Raising a lower bound with T1 and T2 operators, a few at a time: the out-of-plane π electrons of acrylonitrile with its C3–N bond stretched to 2.00 Å

Acrylonitrile (C₃H₃N, SMILES C=CC#N, with its heavy atoms numbered from the left), with its C3–N bond stretched from 1.15 to 2.00 Å. Bond lengths in Å: C1–C2 1.33. We keep 4 electrons in 4 delocalized RHF/6-31G* orbitals, named by their main parts, and freeze the other 24. Filled in the mean field: 1 = p(C1) + p(C2) + p(C3), 2 = p(C1) − p(C3) − p(N). Empty: 3 = p(C1) − p(C3) + p(N), 4 = p(C1) − p(C2) + p(C3).

Let a_p and b_p remove an up and a down electron from orbital p, and E_pq = a_p†a_q + b_p†b_q. Then H = Σ h_pq E_pq + ½ Σ (pq|rs) (E_pq E_rs − δ_qr E_ps) is defined by these rounded integrals, with h_pq = h_qp and (pq|rs) = (qp|rs) = (rs|pq). Any others are set to zero. That can drop small repulsion integrals. With that and the rounding, this H is only a model of the active space. Energies are in millihartree.
h11 = −1362, h22 = −1092, h33 = −999, h44 = −967, h12 = −1, h13 = 72, h14 = 49, h23 = −101, h24 = 52, h34 = 1
(11|11) = 400, (11|22) = 281, (11|33) = 257, (11|44) = 410, (22|22) = 325, (22|33) = 352, (22|44) = 286, (33|33) = 419, (33|44) = 264, (44|44) = 444
(12|12) = 71, (13|13) = 46, (14|14) = 91, (23|23) = 148, (24|24) = 55, (34|34) = 65
(11|12) = 33, (11|13) = −24, (11|14) = −42, (11|23) = 82, (11|24) = −25, (11|34) = 32, (22|12) = −32, (22|13) = −9, (22|14) = 17, (22|23) = −25, (22|24) = −12, (22|34) = −34, (33|12) = −47, (33|13) = 3, (33|14) = 16, (33|23) = −90, (33|34) = −56, (44|12) = 46, (44|13) = −14, (44|14) = −46, (44|23) = 85, (44|24) = −16, (44|34) = 48
(12|13) = 39, (12|14) = −10, (12|23) = 30, (12|24) = 40, (12|34) = 64, (13|14) = 17, (13|23) = −26, (13|24) = 48, (13|34) = 32, (14|23) = 22, (14|24) = 25, (14|34) = −3, (23|24) = −20, (23|34) = 44, (24|34) = 37

E₀ is the lowest energy of this finite-basis H for N↑ = 2 up and N↓ = 2 down electrons. Write u_p = a_p†a_p and d_p = b_p†b_p for the occupations. ⟨H⟩ is linear in the moments, the expectation values of normal-ordered products, which make up the reduced density matrices (RDMs). As H is real, we can take the state to be real, so that a product and its adjoint have the same moment. We also average every state over exchanging up and down, so that ⟨d1⟩ = ⟨u1⟩ and so on. Minimizing ⟨H⟩ over all values of the moments that meet a chosen set of necessary conditions is a semidefinite program, and gives a lower bound (the variational 2-RDM method, or bootstrap).

The N-representability conditions that we impose are:
- Sum rules: ⟨(N↑ − 2)X⟩ = ⟨(N↓ − 2)X⟩ = 0, where X is 1, a_p†a_q or b_p†b_q.
- The square O†O has ⟨O†O⟩ ≥ 0 for every real combination O of the operators in a chosen basis, so that their moment matrix ⟨A†B⟩ is positive semidefinite. It has a block for each way of changing N↑ and N↓, up to exchanging them: a†a (with b†b and 1), a†b, aa, ba, a†a†, a†b†, a and a†. Complete blocks give the P (pair), Q (hole pair) and G (particle–hole) conditions.

For a cubic operator O, the three-body terms cancel in the anticommutator {O†, O} = O†O + OO†, which we take as its square. So ⟨{O†, O}⟩ ≥ 0 is one more condition on the same moments (Erdahl). Cubic operators in the basis get blocks of their own, with entries ⟨{A†, B}⟩. The blocks are a†aa (with b†ba) and b†aa, which if complete give the T2 condition, and aaa and baa, which give T1. As in the T2′ condition, block a†aa can also take linear operators L′ and L″, through ⟨(O + L′)†(O + L′) + (O + L″)(O + L″)†⟩ ≥ 0. We still write this as ⟨{O†, O}⟩, counting L′ and L″ among O's terms and marking them, as in a1′ and a1″.

This H is small enough to diagonalize, so we do that first. To make a trial state, we take the main kets of the exact lowest state, and optimize and round their amplitudes. This trial state, which we don't normalize, gives an upper bound. In its kets, pq creates the singlet pair a_p†b_q† + a_q†b_p†, and pp creates a_p†b_p†.
ψ = 500|11 22⟩ − 281|11 33⟩ + 72|12 34⟩ − 64|22 44⟩ − 54|11 23⟩ + 43|33 44⟩ + 34|14 23⟩ − 27|12 33⟩ + 18|11 24⟩ − 15|22 33⟩ + 11|11 34⟩ − 11|11 44⟩ + 10|12 44⟩ − 10|13 44⟩ + 7|23 44⟩ − 5|14 22⟩ − 4|22 34⟩ + 4|24 33⟩ + 3|14 33⟩
Its energy is U ≈ −3324.178, and its correlation energy, counted from its first ket, is 123. The orbitals hold 1.92, 1.48, 0.52 and 0.08 electrons. By the gap we mean U minus the lower bound, and by a gain or loss a rise or fall of the lower bound. We also use E₀ to judge our progress and decide when to stop.

We start with every linear and quadratic operator in the basis. The bound is then −3326.741.

At each step we look for single operators or small groups that would rule out the current minimizer, and shortlist them, mainly by cheap estimates that use ψ. We try each candidate by solving again, and keep the one that raises the bound most per operator. Those that we show or work through are picked afterwards: the winner, and a sample that favours large gains and violations. Choices are made before rounding, and ties or very near ties are broken arbitrarily. Gains, losses and computed bounds follow from the rounded gaps, so a very small gain or loss shows as zero. Moments, matrix entries, weights and other diagnostics are each rounded from unrounded values, so they can disagree in the last digits, or show as zero when small. Numbers are computed in floating point unless they are called proved. Proved bounds are rounded outwards, and the windows between them come from the printed numbers, as do percentages. By the minimizer we mean the optimal moments, taken near their analytic centre if they aren't unique.

The dual solution is a certificate: it writes ⟨H⟩ as the bound plus nonnegative terms, such as weighted squares. A term's slack is its value in ψ, so the slacks add up to the gap and show where the bound, or ψ, falls short. In a tight certificate, an operator's square can therefore have a large weight only if the operator nearly annihilates ψ. A certificate's split into squares isn't unique, so squares that we quote in different places can come from different splits.

Step 1. The gap is 2.563. We try 22 candidates, and show 6.
Slack in each block or other part of the certificate, leaving out any that rounds to zero: a†a 1.08, a†b 0.67, aa 0.11, ba 0.39, a†a† 0.12, a†b† 0.19.
Terms with most slack, taking at most one from each block: the square of a1†a2 + b1†b2 + 0.95 a3†a4 + 1.34 + … with weight 56 has 0.5; the square of a1†b4 + 0.27 a2†b4 + 0.21 a1†b3 − 0.19 a4†b4 + … with weight 278 has 0.5.
Gains from some candidates: b1†a3a1 and b2†a3a2 → 0.045; b1†a3a1, b2†a3a2 and b4†a4a3 → 0.262; b4a2a1, b2a4a1 and b1a4a2 → 0.262; b4a2a1, b3a4a1 and b1a4a3 → 0.088; b4a3a1, b3a4a1 and b1a4a3 → 0.245; b2a3a2 and b1a4a2 → 0.048.
A larger group can help where its members can't. So when progress is slow, we may also add many of a block's operators at once, and repeatedly drop those that the certificate needs least. Of the groups along the way that are small enough for one step (never over 14) and keep over 15% of the gain that the pruning starts with, we take the one that gains most per operator. Blocks that are hardly violated or lack fewer than four operators are left out. A dash means that the operators added gain too little to be worth pruning, or that pruning left no such group. In block a†aa the pruning starts from only 64 of the missing operators.
block | lowest eigenvalue if complete | missing operators | gain from all | group left by pruning | its gain | per operator
a†aa | −0.022 | 96 | 2.534 | u2a1, a2†a4a1, a4†a3a2, b1†b2a2, b1†b3a3, b1†b2a4, b1†b4a4, b2†b4a3, b2†b1a4, b2†b3a4, b3†b2a4, a1″, a2″ | 0.287 | 0.022
b†aa | −0.012 | 24 | 2.466 | b1†a4a3, b2†a4a1, b2†a3a2, b3†a3a1, b3†a4a1, b3†a3a2, b3†a4a2, b4†a3a1 | 1.006 | 0.126
baa | −0.012 | 24 | 2.466 | b1a2a1, b3a3a1, b2a4a1, b3a4a1, b2a3a2, b3a3a2, b3a4a2, b4a4a2 | 1.006 | 0.126
We keep b1†a4a3, b2†a4a1, b2†a3a2, b3†a3a1, b3†a4a1, b3†a3a2, b3†a4a2 and b4†a3a1.

If a square averages to −v at the minimizer, forcing it up to zero should raise the bound by about kv²/2, where k is its stiffness. A new operator often gains more than that, since it allows other squares too. One extra solve gives the stiffness of every square: 1/k = gᵀ(∇²Φ)⁻¹g, where g is the gradient of that average with respect to the independent moments, and Φ = −μ Σ log det is the interior-point solver's barrier, summed over the blocks and scalar inequalities, at the central path's point with μ = gap/200.

Step 2. The gap is 1.557. We try 23 candidates, and show 9.
Slack by part: a†a 0.63, a†b 0.23, ba 0.27, a†b† 0.20, b†aa 0.23.
Terms with most slack: the square of a1†a4 − b1†b4 + 0.15 a1†a3 − 0.15 b1†b3 + … with weight 109 has 0.26; the square of a1†b4 − 0.32 a3†b3 + 0.3 a2†b4 + 0.25 a1†b3 + … with weight 111 has 0.23.
(a) The minimizer has ⟨u1a2†a4⟩ = 0.030 (0.024 in ψ; coefficient −60 in ⟨H⟩, counting every term with this moment) and ⟨a2†b3†b2a4⟩ = −0.0096 (−0.0061 in ψ; coefficient −80 in ⟨H⟩). For A = b3†a4a1, B = b2†a4a1, C = b2†a2a1 and D = b2†a3a2,
⟨{A†, A}⟩ = ⟨u3⟩ + ⟨u1u4⟩ − ⟨u1d3⟩ − ⟨u3d4⟩ = 0.0043
⟨{A†, B}⟩ = ⟨a2†a3⟩ − ⟨d1a2†a3⟩ − ⟨d4a2†a3⟩ = −0.0005, ⟨{B†, B}⟩ = ⟨u2⟩ + ⟨u1u4⟩ − ⟨u1d2⟩ − ⟨u2d4⟩ = 0.0041
⟨{A†, C}⟩ = −⟨a2†b3†b2a4⟩ = 0.0096, ⟨{B†, C}⟩ = ⟨u1a2†a4⟩ − ⟨d2a2†a4⟩ = 0.0020, ⟨{C†, C}⟩ = ⟨u2⟩ + ⟨u1u2⟩ − ⟨u1d2⟩ − ⟨u2d2⟩ = 0.018
⟨{A†, D}⟩ = 0, ⟨{B†, D}⟩ = ⟨a1†a4†a3a2⟩ = −0.0081, ⟨{C†, D}⟩ = −⟨u2a1†a3⟩ + ⟨d2a1†a3⟩ = 0.0101, ⟨{D†, D}⟩ = ⟨u2⟩ + ⟨u2u3⟩ − ⟨u2d2⟩ − ⟨u2d3⟩ = 0.027
So O = A + 0.8B − 0.7C + 0.5D has ⟨{O†, O}⟩ = −0.0075, against 0.0045 in ψ.
Adding b2†a2a1 would give the enlarged matrix the lowest eigenvalue −0.0046, whose eigenvector's square has stiffness 7000, which suggests a gain of 0.074. It gains 0.118.
(b) For A = b1†a2a1 and B = b3†a3a2,
⟨{A†, A}⟩ = ⟨u1⟩ + ⟨u1u2⟩ − ⟨u1d1⟩ − ⟨u1d2⟩ = 0.0044
⟨{A†, B}⟩ = ⟨a1†b3†b1a3⟩ = 0.0141, ⟨{B†, B}⟩ = ⟨u3⟩ + ⟨u2u3⟩ − ⟨u2d3⟩ − ⟨u3d3⟩ = 0.027
So O = A − 0.5B has ⟨{O†, O}⟩ = −0.0030, against 0.00028 in ψ.
Adding b1†a2a1 would give eigenvalue −0.0039 and stiffness 3500, so we expect 0.027. It gains 0.057.
(c) The minimizer has ⟨u4d4⟩ = 0.024 (0.018 in ψ). For A = b4†a4a3 and B = b2†a3a2,
⟨{A†, A}⟩ = ⟨u4⟩ + ⟨u3u4⟩ − ⟨u3d4⟩ − ⟨u4d4⟩ = 0.0043
⟨{A†, B}⟩ = ⟨a2†b4†b2a4⟩ = 0.0160, ⟨{B†, B}⟩ = ⟨u2⟩ + ⟨u2u3⟩ − ⟨u2d2⟩ − ⟨u2d3⟩ = 0.027
So O = A − 0.5B has ⟨{O†, O}⟩ = −0.0050, against 0.00093 in ψ.
Adding b4†a4a3 would give eigenvalue −0.0045 and stiffness 2800, so we expect 0.028. It gains 0.035.
Gains from other candidates: b1†a2a1, b1†a3a1 and b2†a2a1 → 0.345; b1†a2a1, b1†a4a2 and b2†a2a1 → 0.281; b1†a4a1 → 0.037; b3†a4a3 → 0.044; b4†a2a1 → 0.033; b3a3a2, b1a4a3 and b2a4a3 → 0.052.
We keep b2†a2a1.

Step 3. The gap is 1.439. We try 23 candidates, and show 9.
The minimizer has ⟨u3⟩ = 0.2622 (0.2601 in ψ) and ⟨u4⟩ = 0.0431 (0.0413 in ψ). For A = b1a4a3 and B = b4a4a2,
⟨{A†, A}⟩ = 1 − ⟨u1⟩ − ⟨u3⟩ − ⟨u4⟩ + ⟨u1d3⟩ + ⟨u1d4⟩ + ⟨u3u4⟩ = 0.0029
⟨{A†, B}⟩ = ⟨a1†b3†b2a4⟩ = −0.036, ⟨{B†, B}⟩ = 1 − ⟨u2⟩ − 2⟨u4⟩ + ⟨u2u4⟩ + ⟨u2d4⟩ + ⟨u4d4⟩ = 0.25
So O = A + 0.14B has ⟨{O†, O}⟩ = −0.0023, against 0.0026 in ψ.
Adding b4a4a2 and b1a4a3 would give eigenvalue −0.0022 and stiffness 3400, so we expect 0.008. They gain 0.007, though neither helps alone.
Other candidates:
add | lowest eigenvector of the enlarged matrix | eigenvalue −v | eigenvector's square in ψ | k | kv²/2 | gain
b1†a2a1 | 0.9 b1†a2a1 + 0.2 b2†a3a2 − 0.2 b2†a2a1 − 0.2 b3†a3a2 + … | −0.0059 | 0.00049 | 2500 | 0.044 | 0.070
b1†a4a1 | 0.6 b2†a2a1 − 0.6 b2†a4a1 − 0.4 b2†a3a2 − 0.3 b1†a4a1 + … | −0.0012 | 0.0021 | 14000 | 0.010 | 0.020
b1†a3a2 | 0.6 b3†a3a2 − 0.5 b1†a3a2 + 0.4 b2†a4a1 + 0.4 b2†a3a2 + … | −0.0010 | 0.00055 | 94000 | 0.047 | 0.072
b1†a4a2 | 0.7 b2†a3a2 − 0.5 b2†a2a1 + 0.4 b2†a4a1 − 0.2 b1†a4a2 + … | −0.0021 | 0.0020 | 12000 | 0.026 | 0.094
b3†a2a1 | 0.7 b2†a2a1 + 0.4 b3†a3a2 + 0.4 b3†a4a1 − 0.1 b3†a2a1 + … | −0.0024 | 0.00080 | 11000 | 0.032 | 0.069
b4†a4a3 | 0.8 b4†a4a3 − 0.5 b2†a3a2 + 0.2 b2†a2a1 + 0.08 b3†a4a1 + … | −0.0065 | 0.00041 | 2400 | 0.051 | 0.033
b4a2a1, b1a3a1 | b4a2a1 + 0.1 b1a3a1 | −0.0019 | 0.0032 | 3500 | 0.006 | 0.005
b4a2a1, b2a4a1 | 0.9 b4a2a1 − 0.5 b2a4a1 | −0.0055 | 0.00078 | 2300 | 0.035 | 0.022
We keep b1†a4a2. To see why b2†a3a2 and b1†a4a2 go together, note that (b2†a3a2)†|12 34⟩ = −(b1†a4a2)†|11 33⟩. These kets have amplitudes 72 and −281 in ψ, so they cancel in the adjoint of b2†a3a2 − 0.26 b1†a4a2. Its square averages to 0.013 in ψ, against 0.032 for b2†a3a2 alone.

Step 4. The gap is 1.345. We try 22 candidates, and show 13.
(a) The minimizer has ⟨a1†a3⟩ = −0.0093 (−0.0113 in ψ; coefficient 288 in ⟨H⟩). For A = b1†a3a1, B = b2†a3a2, C = b3†a3a1 and D = b3†a4a2,
⟨{A†, A}⟩ = ⟨u1⟩ + ⟨u1u3⟩ − ⟨u1d1⟩ − ⟨u1d3⟩ = 0.0093
⟨{A†, B}⟩ = −⟨a1†b2†b1a2⟩ = −0.0158, ⟨{B†, B}⟩ = ⟨u2⟩ + ⟨u2u3⟩ − ⟨u2d2⟩ − ⟨u2d3⟩ = 0.0287
⟨{A†, C}⟩ = ⟨a1†a3⟩ − ⟨d1a1†a3⟩ − ⟨d3a1†a3⟩ = 0.0065, ⟨{B†, C}⟩ = −⟨a1†b2†b3a2⟩ = −0.0044, ⟨{C†, C}⟩ = ⟨u3⟩ + ⟨u1u3⟩ − ⟨u1d3⟩ − ⟨u3d3⟩ = 0.0190
⟨{A†, D}⟩ = 0, ⟨{B†, D}⟩ = −⟨a2†b4†b3a3⟩ = 0.014, ⟨{C†, D}⟩ = ⟨a1†a3†a4a2⟩ = −0.034, ⟨{D†, D}⟩ = ⟨u3⟩ + ⟨u2u4⟩ − ⟨u2d3⟩ − ⟨u3d4⟩ = 0.23
So O = A + 0.5B − 0.4C − 0.1D has ⟨{O†, O}⟩ = −0.0015, against 0.00039 in ψ.
Adding b1†a3a1 would give eigenvalue −0.0032 and stiffness 2800, so we expect 0.014. It gains 0.020.
(b) For A = b1†a2a1 and B = b3†a3a2,
⟨{A†, A}⟩ = ⟨u1⟩ + ⟨u1u2⟩ − ⟨u1d1⟩ − ⟨u1d2⟩ = 0.0044
⟨{A†, B}⟩ = ⟨a1†b3†b1a3⟩ = 0.0141, ⟨{B†, B}⟩ = ⟨u3⟩ + ⟨u2u3⟩ − ⟨u2d3⟩ − ⟨u3d3⟩ = 0.026
So O = A − 0.5B has ⟨{O†, O}⟩ = −0.0032, against 0.00028 in ψ.
Adding b1†a2a1 would give eigenvalue −0.0049 and stiffness 2900, so we expect 0.035. It gains 0.069.
Gains from other candidates: b1†a4a1 → 0.015; b1†a3a2 → 0.068; b2†a3a1 → 0.054; b3†a2a1 → 0.058; b4†a2a1 → 0.066; b4†a4a1 → 0.016; b4†a4a2 → 0.057; b4†a4a3 → 0.018; b4a2a1 and b2a4a1 → 0.002; b3a4a1 and b1a4a3 → 0.003; b3a4a1, b1a4a3 and b2a4a3 → 0.004.
We keep b1†a2a1. Note that b1†a2a1|14 23⟩ = −b4†a3a1|11 33⟩. These kets have amplitudes 34 and −281 in ψ, so they cancel in b1†a2a1 − 0.12 b4†a3a1. Its square averages to 0.0026 in ψ, against 0.0068 for b1†a2a1 alone. The new certificate has b1†a2a1 in the square of b1†a2a1 + 0.89 b3†a3a2 + 0.76 b2†a3a2 − 0.31 b4†a3a1 + …, with weight 18, and its cross terms with b1†a2a1 supply 31 of the coefficient 92 of ⟨a1†b3†b1a3⟩ in ⟨H⟩.

Step 5. The gap is 1.276. We try 22 candidates, and show 9.
The minimizer has ⟨a2†b4†b3a4⟩ = −0.002 (0.002 in ψ; coefficient 148 in ⟨H⟩) and ⟨u2d3⟩ = 0.0201 (0.0182 in ψ). For A = b3†a3a2, B = b4†a4a3, C = b4†a3a1 and D = b1†a4a3,
⟨{A†, A}⟩ = ⟨u3⟩ + ⟨u2u3⟩ − ⟨u2d3⟩ − ⟨u3d3⟩ = 0.0268
⟨{A†, B}⟩ = ⟨a2†b4†b3a4⟩ = −0.0018, ⟨{B†, B}⟩ = ⟨u4⟩ + ⟨u3u4⟩ − ⟨u3d4⟩ − ⟨u4d4⟩ = 0.0086
⟨{A†, C}⟩ = −⟨a1†b3†b4a2⟩ = 0.0659, ⟨{B†, C}⟩ = −⟨u3a1†a4⟩ + ⟨d4a1†a4⟩ = 0.0086, ⟨{C†, C}⟩ = ⟨u4⟩ + ⟨u1u3⟩ − ⟨u1d4⟩ − ⟨u3d4⟩ = 0.243
⟨{A†, D}⟩ = ⟨a1†b2†b4a3⟩ = −0.1062, ⟨{B†, D}⟩ = ⟨a1†a4⟩ − ⟨d3a1†a4⟩ − ⟨d4a1†a4⟩ = −0.0121, ⟨{C†, D}⟩ = ⟨a1†b1†b4a4⟩ = −0.136, ⟨{D†, D}⟩ = ⟨u1⟩ − ⟨u1d3⟩ − ⟨u1d4⟩ + ⟨u3u4⟩ = 0.711
So O = A + 0.5B − 0.2C + 0.12D has ⟨{O†, O}⟩ = −0.0014, against 0.0024 in ψ.
Adding b4†a4a3 would give eigenvalue −0.0036 and stiffness 6700, so we expect 0.043. It gains 0.098.
Other candidates:
add | eigenvector | −v | in ψ | k | kv²/2 | gain
b1†a3a1 | 0.7 b1†a3a1 − 0.5 b1†a2a1 + 0.3 b2†a3a2 − 0.2 b3†a3a1 + … | −0.0056 | 0.00012 | 5400 | 0.085 | 0.184
b2†a3a1 | 0.6 b3†a3a2 + 0.5 b3†a4a1 − 0.3 b3†a3a1 − 0.2 b2†a3a1 + … | −0.00047 | 0.00068 | 59000 | 0.007 | 0.019
b3†a4a3 | 0.7 b3†a4a1 − 0.4 b3†a4a3 − 0.4 b3†a3a2 − 0.3 b2†a2a1 + … | −0.0012 | 0.00036 | 19000 | 0.014 | 0.035
b4†a2a1 | 0.8 b2†a3a2 − 0.4 b2†a2a1 + 0.2 b2†a4a1 + 0.07 b4†a2a1 + … | −0.0011 | 0.00050 | 18000 | 0.011 | 0.051
b4†a4a2 | 0.8 b4†a4a2 − 0.4 b2†a3a2 + 0.2 b2†a2a1 − 0.2 b2†a4a1 + … | −0.0035 | 0.00074 | 17000 | 0.10 | 0.360
b4†a4a2, b4†a4a3 | 0.7 b4†a4a2 + 0.6 b4†a4a3 + 0.3 b3†a3a2 − 0.3 b2†a3a2 + … | −0.0070 | 0.00022 | 3000 | 0.074 | 0.406
b4a2a1, b4a3a1, b2a4a1 | 0.7 b4a2a1 − 0.6 b4a3a1 − 0.4 b2a4a1 | −0.0035 | 0.0023 | 4200 | 0.026 | 0.018
b4a2a1, b4a3a1, b3a4a1 | 0.8 b4a3a1 − 0.4 b4a2a1 − 0.4 b3a4a1 | −0.0043 | 0.00092 | 5700 | 0.053 | 0.061
We keep b4†a4a2. Note that b4†a4a2|12 34⟩ = b4†a3a1|11 33⟩ and b4†a4a2|14 23⟩ = −b4†a3a1|11 33⟩. In ψ, |12 34⟩, |14 23⟩ and |11 33⟩ have amplitudes 72, 34 and −281, so they cancel in b4†a4a2 + 0.14 b4†a3a1. Its square averages to 0.0030 in ψ, against 0.0085 for b4†a4a2 alone. The new certificate has b4†a4a2 in the square of b4†a4a2 − 0.78 b3†a4a1 − 0.34 b2†a4a1 + 0.14 b4†a3a1 + …, with weight 156, and its cross terms with b4†a4a2 supply 42 of the coefficient 168 of ⟨a1†a3†a4a2⟩ in ⟨H⟩.

Step 6. The gap is 0.916. We try 22 candidates, and show 10.
add | eigenvector | −v | in ψ | k | kv²/2 | gain
b1†a3a1, b2†a3a1, b4†a2a1 | 0.6 b2†a3a2 − 0.5 b1†a3a1 + 0.3 b2†a2a1 + 0.3 b3†a3a2 + … | −0.0023 | 0.00005 | 55000 | 0.15 | 0.474
b1†a4a1 | 0.8 b1†a2a1 + 0.4 b2†a4a1 − 0.3 b2†a2a1 + 0.2 b1†a4a1 + … | −0.00046 | 0.00022 | 110000 | 0.012 | 0.020
b2†a3a1 | 0.7 b2†a2a1 − 0.5 b4†a4a2 − 0.4 b3†a3a1 − 0.2 b2†a3a1 + … | −0.00094 | 0.00020 | 63000 | 0.028 | 0.059
b2†a3a1, b4†a2a1 | 0.7 b2†a3a2 + 0.4 b2†a2a1 − 0.4 b3†a3a1 + 0.3 b3†a3a2 + … | −0.0017 | 0.00002 | 84000 | 0.12 | 0.346
b2†a4a2 | 0.6 b4†a4a2 − 0.4 b2†a4a2 + 0.4 b3†a4a1 − 0.4 b2†a2a1 + … | −0.0013 | 0.00038 | 50000 | 0.042 | 0.081
b2†a4a3 | 0.5 b3†a4a2 − 0.3 b1†a2a1 + 0.3 b3†a4a1 − 0.2 b2†a4a3 + … | −0.00051 | 0.000092 | 100000 | 0.013 | 0.045
b3†a2a1 | 0.7 b2†a2a1 − 0.5 b4†a4a2 − 0.4 b3†a3a1 − 0.1 b3†a2a1 + … | −0.0011 | 0.00008 | 61000 | 0.037 | 0.086
b4†a4a1 | 0.8 b3†a3a2 − 0.5 b1†a2a1 − 0.3 b4†a4a1 − 0.2 b2†a4a1 + … | −0.00021 | 0.00017 | 140000 | 0.003 | 0.013
b4†a3a2 | 0.6 b3†a3a2 − 0.5 b1†a2a1 + 0.4 b4†a4a2 + 0.4 b4†a3a2 + … | −0.00023 | 0.000026 | 120000 | 0.003 | 0.014
b4†a4a3 | 0.7 b4†a4a3 + 0.5 b3†a3a2 − 0.2 b3†a4a1 − 0.2 b2†a3a2 + … | −0.0013 | 0.00017 | 23000 | 0.019 | 0.046
We keep b2†a3a1 and b4†a2a1. Note that b2†a3a2|12 34⟩ = −b4†a2a1|11 22⟩. These kets have amplitudes 72 and 500 in ψ, so they cancel in b2†a3a2 + 0.14 b4†a2a1. Its square averages to 0.015 in ψ, against 0.032 for b2†a3a2 alone.

Step 7. The gap is 0.570. We try 20 candidates, and show 8.
Slack by part: a†a 0.21, a†b 0.12, ba 0.06, a†b† 0.11, b†aa 0.07.
Terms with most slack: the square of a1†a4 − b1†b4 − 0.18 a1†a2 + 0.18 b1†b2 + … with weight 37 has 0.12; the square of a1†b4 − 0.23 a3†b2 − 0.18 a3†b3 + 0.14 a2†b3 + … with weight 68 has 0.12.
add | eigenvector | −v | in ψ | k | kv²/2 | gain
b1†a3a1 | 0.7 b1†a3a1 − 0.4 b3†a3a2 − 0.4 b2†a3a2 + 0.2 b2†a3a1 + … | −0.0014 | 0.00002 | 65000 | 0.064 | 0.128
b1†a4a1 | 0.7 b1†a2a1 + 0.4 b1†a4a1 + 0.4 b2†a2a1 − 0.3 b4†a4a2 + … | −0.0020 | 0.00041 | 38000 | 0.076 | 0.122
b1†a4a1, b2†a4a2 | 0.5 b1†a2a1 + 0.5 b2†a4a2 + 0.4 b1†a4a1 + 0.4 b2†a2a1 + … | −0.0034 | 0.00004 | 20000 | 0.12 | 0.177
b2†a4a2 | 0.5 b2†a4a2 + 0.5 b2†a2a1 − 0.4 b3†a4a1 + 0.3 b1†a2a1 + … | −0.00092 | 0.0010 | 59000 | 0.025 | 0.057
b2†a4a3 | 0.7 b3†a4a2 + 0.4 b3†a3a1 + 0.3 b3†a4a1 − 0.3 b2†a4a3 + … | −0.0013 | 0.00002 | 82000 | 0.069 | 0.145
b3†a2a1 | 0.5 b2†a3a2 − 0.4 b2†a3a1 − 0.4 b3†a4a1 + 0.3 b3†a2a1 + … | −0.00047 | 0.00012 | 100000 | 0.011 | 0.025
b3a2a1, b2a3a1, b1a3a2 | 0.6 b3a2a1 − 0.6 b2a3a1 + 0.6 b1a3a2 | −0.00047 | 0.000015 | 7900 | 0.001 | 0.001
b4a3a2, b3a4a2, b2a4a3 | 0.6 b3a4a2 − 0.6 b2a4a3 − 0.6 b4a3a2 | −0.00015 | 0.000015 | 8300 | <0.001 | 0.000
We keep b2†a4a3. Note that (b3†a4a2)†|11 33⟩ = −(b2†a4a3)†|11 22⟩. These kets have amplitudes −281 and 500 in ψ, so they cancel in the adjoint of b3†a4a2 − 0.56 b2†a4a3. Its square averages to 0.0069 in ψ, against 0.23 for b3†a4a2 alone.

Step 8. The gap is 0.425. We try 14 candidates, and show 6.
Slack by part: a†a 0.125, a†b 0.046, ba 0.057, a†b† 0.106, b†aa 0.091.
Terms with most slack: the square of a1†a4 − b1†b4 − 0.19 a3†a2 + 0.19 b3†b2 + … with weight 32 has 0.10; the square of a1†b1† + 0.8 a1†b2† + 0.8 a2†b1† + 0.3 a1†b3† + … with weight 93 has 0.07; the square of b1†a2a1 − 0.86 b4†a4a2 + 0.56 b2†a3a2 + 0.42 b3†a3a2 + … with weight 110 has 0.06.
The minimizer has ⟨a1†b2†b4a2⟩ = −0.0102 (−0.0120 in ψ; coefficient 160 in ⟨H⟩) and ⟨a1†b3†b4a3⟩ = 0.0100 (0.0119 in ψ; coefficient 128 in ⟨H⟩). For A = b2†a2a1, B = b3†a3a1, C = b1†a4a1 and D = b2†a3a1,
⟨{A†, A}⟩ = ⟨u2⟩ + ⟨u1u2⟩ − ⟨u1d2⟩ − ⟨u2d2⟩ = 0.01576
⟨{A†, B}⟩ = −⟨a2†b3†b2a3⟩ = −0.00179, ⟨{B†, B}⟩ = ⟨u3⟩ + ⟨u1u3⟩ − ⟨u1d3⟩ − ⟨u3d3⟩ = 0.01664
⟨{A†, C}⟩ = −⟨a1†b2†b4a2⟩ = 0.01021, ⟨{B†, C}⟩ = −⟨a1†b3†b4a3⟩ = −0.00996, ⟨{C†, C}⟩ = ⟨u1⟩ + ⟨u1u4⟩ − ⟨u1d1⟩ − ⟨u1d4⟩ = 0.0309
⟨{A†, D}⟩ = ⟨u1a2†a3⟩ − ⟨d2a2†a3⟩ = 0.04484, ⟨{B†, D}⟩ = ⟨a2†a3⟩ − ⟨d1a2†a3⟩ − ⟨d3a2†a3⟩ = −0.04357, ⟨{C†, D}⟩ = −⟨a1†b3†b4a2⟩ = 0.0677, ⟨{D†, D}⟩ = ⟨u2⟩ + ⟨u1u3⟩ − ⟨u1d2⟩ − ⟨u2d3⟩ = 0.2308
So O = A − 0.9B + 0.5C − 0.5D has ⟨{O†, O}⟩ = −0.00084, against 0.0022 in ψ.
Adding b1†a4a1 would give eigenvalue −0.0018 and stiffness 25000, so we expect 0.041. It gains 0.101.
Gains from other candidates: b1†a3a1 → 0.099; b2†a4a2 → 0.019; b3†a4a3 → 0.065; b4†a4a1 → 0.054; b4†a4a3 → 0.093.
We keep b1†a4a1.

Step 9. The gap is 0.324. We try 11 candidates, and show 6.
add | eigenvector | −v | in ψ | k | kv²/2 | gain
b1†a3a1 | 0.7 b1†a3a1 − 0.5 b2†a3a2 + 0.3 b1†a2a1 − 0.2 b3†a3a2 + … | −0.0015 | 0.00006 | 31000 | 0.035 | 0.084
b1†a3a2 | 0.6 b1†a3a2 − 0.5 b4†a4a2 − 0.4 b3†a4a2 + 0.3 b1†a2a1 + … | −0.00045 | 0.000087 | 88000 | 0.009 | 0.035
b2†a4a2 | 0.5 b2†a4a2 − 0.4 b1†a2a1 + 0.4 b4†a4a2 − 0.3 b3†a4a1 + … | −0.00092 | 0.000023 | 39000 | 0.017 | 0.035
b3†a2a1 | 0.5 b2†a3a1 + 0.4 b2†a2a1 − 0.4 b4†a4a2 − 0.3 b3†a2a1 + … | −0.00086 | 0.000086 | 63000 | 0.023 | 0.038
b3†a4a3 | 0.6 b3†a4a3 − 0.4 b3†a3a1 − 0.3 b3†a4a2 + 0.2 b1†a4a1 + … | −0.00076 | 0.000023 | 31000 | 0.009 | 0.017
b4†a4a3 | 0.7 b4†a4a3 − 0.6 b4†a4a2 + 0.2 b3†a3a2 − 0.1 b4†a3a1 + … | −0.0012 | 0.00003 | 26000 | 0.019 | 0.053
We keep b1†a3a1. The new certificate has b1†a3a1 in the square of b4†a4a2 − 0.85 b3†a4a1 − 0.68 b3†a3a2 + 0.54 b1†a3a1 − 0.5 b2†a3a2 + …, with weight 109, and its cross terms with b1†a3a1 supply 58 of the coefficient 142 of ⟨a1†b2†b1a2⟩ in ⟨H⟩.

Step 10. The gap is 0.240. We try 11 candidates, and show 6.
add | eigenvector | −v | in ψ | k | kv²/2 | gain
b1†a3a2 | 0.6 b1†a3a2 − 0.4 b4†a4a2 − 0.3 b3†a3a1 + 0.3 b2†a3a2 + … | −0.00042 | 0.000024 | 330000 | 0.029 | 0.055
b2†a4a2 | 0.6 b2†a4a2 − 0.5 b1†a2a1 + 0.3 b2†a3a2 − 0.3 b3†a3a1 + … | −0.00073 | 0.000039 | 71000 | 0.019 | 0.033
b3†a4a3 | 0.6 b3†a4a3 − 0.4 b3†a3a2 − 0.3 b3†a4a1 − 0.3 b1†a2a1 + … | −0.00057 | 0.000027 | 89000 | 0.014 | 0.016
b4†a4a1 | 0.5 b1†a3a1 − 0.4 b2†a2a1 − 0.4 b4†a4a1 − 0.3 b3†a3a1 + … | −0.00069 | 0.000010 | 64000 | 0.015 | 0.024
b4†a3a2 | 0.6 b4†a3a2 + 0.5 b2†a3a2 + 0.4 b1†a3a1 − 0.3 b3†a3a1 + … | −0.00074 | 0.000077 | 120000 | 0.033 | 0.054
b4†a4a3 | 0.8 b4†a4a3 + 0.3 b3†a3a2 − 0.2 b4†a4a2 + 0.2 b3†a3a1 + … | −0.00044 | 0.000042 | 200000 | 0.019 | 0.040
We keep b1†a3a2.

Step 11. The gap is 0.185. We try 9 candidates, and show 6.
Slack by part: a†a 0.103, a†b 0.008, ba 0.027, a†b† 0.014, b†aa 0.033.
Terms with most slack: the square of a1†a4 − b1†b4 − 0.23 a3†a2 + 0.23 b3†b2 + … with weight 24 has 0.072; the square of b1†a2a1 − 0.49 b3†a4a1 + 0.48 b2†a3a2 − 0.47 b3†a3a1 + … with weight 164 has 0.017.
add | eigenvector | −v | in ψ | k | kv²/2 | gain
b2†a4a2 | 0.6 b2†a4a2 − 0.5 b1†a2a1 + 0.3 b4†a4a2 + 0.3 b1†a4a1 + … | −0.00062 | 0.000027 | 54000 | 0.010 | 0.017
b3†a2a1 | 0.5 b2†a3a1 + 0.4 b1†a2a1 + 0.3 b2†a4a1 − 0.3 b3†a2a1 + … | −0.00046 | 0.000060 | 130000 | 0.014 | 0.027
b3†a4a3 | 0.7 b3†a4a3 − 0.4 b3†a3a2 − 0.4 b1†a2a1 − 0.3 b3†a4a1 + … | −0.00053 | 0.000015 | 120000 | 0.017 | 0.022
b4†a4a1 | 0.5 b2†a2a1 + 0.4 b4†a4a1 + 0.4 b3†a3a1 − 0.3 b1†a3a1 + … | −0.00038 | 0.000008 | 73000 | 0.005 | 0.010
b4†a3a2 | 0.6 b4†a3a2 + 0.5 b2†a3a2 + 0.3 b1†a3a1 − 0.2 b3†a3a1 + … | −0.00047 | 0.000044 | 190000 | 0.021 | 0.044
b4†a4a3 | 0.8 b4†a4a3 + 0.4 b2†a3a2 + 0.3 b3†a3a2 − 0.2 b4†a4a2 + … | −0.00051 | 0.000013 | 120000 | 0.016 | 0.028
We keep b4†a3a2. The new certificate has b4†a3a2 in the square of b4†a3a2 + 0.69 b3†a4a1 + 0.67 b2†a3a2 + 0.65 b3†a3a2 + …, with weight 76, and its cross terms with b4†a3a2 supply 102 of the coefficient 208 of ⟨a2†a4⟩ in ⟨H⟩.

With 19 operators added, the bound is −3324.319 and the gap is 0.141. We stop here, because little is left to gain in this way.

To judge what completing one block would gain, we can add up kv²/2 over the negative eigenvectors that it would have at the last minimizer:
block | lowest eigenvalue | Σ kv²/2 | gain
a†aa | −0.0019 | 0.29 | 0.112
b†aa | −0.00065 | 0.041 | 0.044
aaa | 0 | 0 | 0.000
baa | −0.00065 | 0.041 | 0.044
Completing every cubic block would leave a gap of 0.029.

To see which of the first 10 choices still matter, we take each out of the final basis in turn:
operators | gain when added | loss if removed now
b1†a4a3, b2†a4a1, b2†a3a2, b3†a3a1, b3†a4a1, b3†a3a2, b3†a4a2, b4†a3a1 | 1.006 | 1.750
b2†a2a1 | 0.118 | 0.241
b1†a4a2 | 0.094 | 0.375
b1†a2a1 | 0.069 | 0.270
b4†a4a2 | 0.360 | 0.260
b2†a3a1, b4†a2a1 | 0.346 | 0.520
b2†a4a3 | 0.145 | 0.162
b1†a4a1 | 0.101 | 0.089
b1†a3a1 | 0.084 | 0.096
b1†a3a2 | 0.055 | 0.045

The sum-of-squares certificate for the conditions that we chose, rounded to rational numbers and verified in exact arithmetic, proves E₀ ≥ −3324.320. These are some of its main squares:
weight | operator | slack
49 | a2†a3 + b2†b3 − 0.76 a2†a4 − 0.76 b2†b4 + … | 0.020
310 | b3†a4a1 − 0.36 b2†a4a1 + 0.34 b3†a3a1 + 0.29 b3†a4a2 + … | 0.003
211 | b1†a2a1 − 0.2 b4†a4a2 − 0.2 b2†a4a1 + 0.19 b1†a4a1 + … | 0.007
208 | b2†a3a2 + 0.8 b3†a3a2 − 0.44 b4†a4a2 − 0.39 b3†a3a1 + … | 0.006
140 | b4†a4a2 + 0.4 b3†a3a1 − 0.32 b2†a2a1 + 0.29 b3†a4a2 + … | 0.003
52 | b4†a3a2 − 0.72 b1†a3a2 − 0.53 b3†a3a1 + 0.34 b2†a2a1 + … | 0.005
Since b2†a4a1 takes an electron from the nearly empty orbital 4, and its adjoint puts an electron into the nearly full orbital 1, both nearly annihilate ψ, and its square averages to only 0.0016 there.

With the trial state, we have proved −3324.320 ≤ E₀ ≤ −3324.178, a window of 0.142, or 0.12% of ψ's correlation energy. Our earlier diagonalization gave E₀ ≈ −3324.207, so the lower bound is off by 0.113 and the upper by 0.029.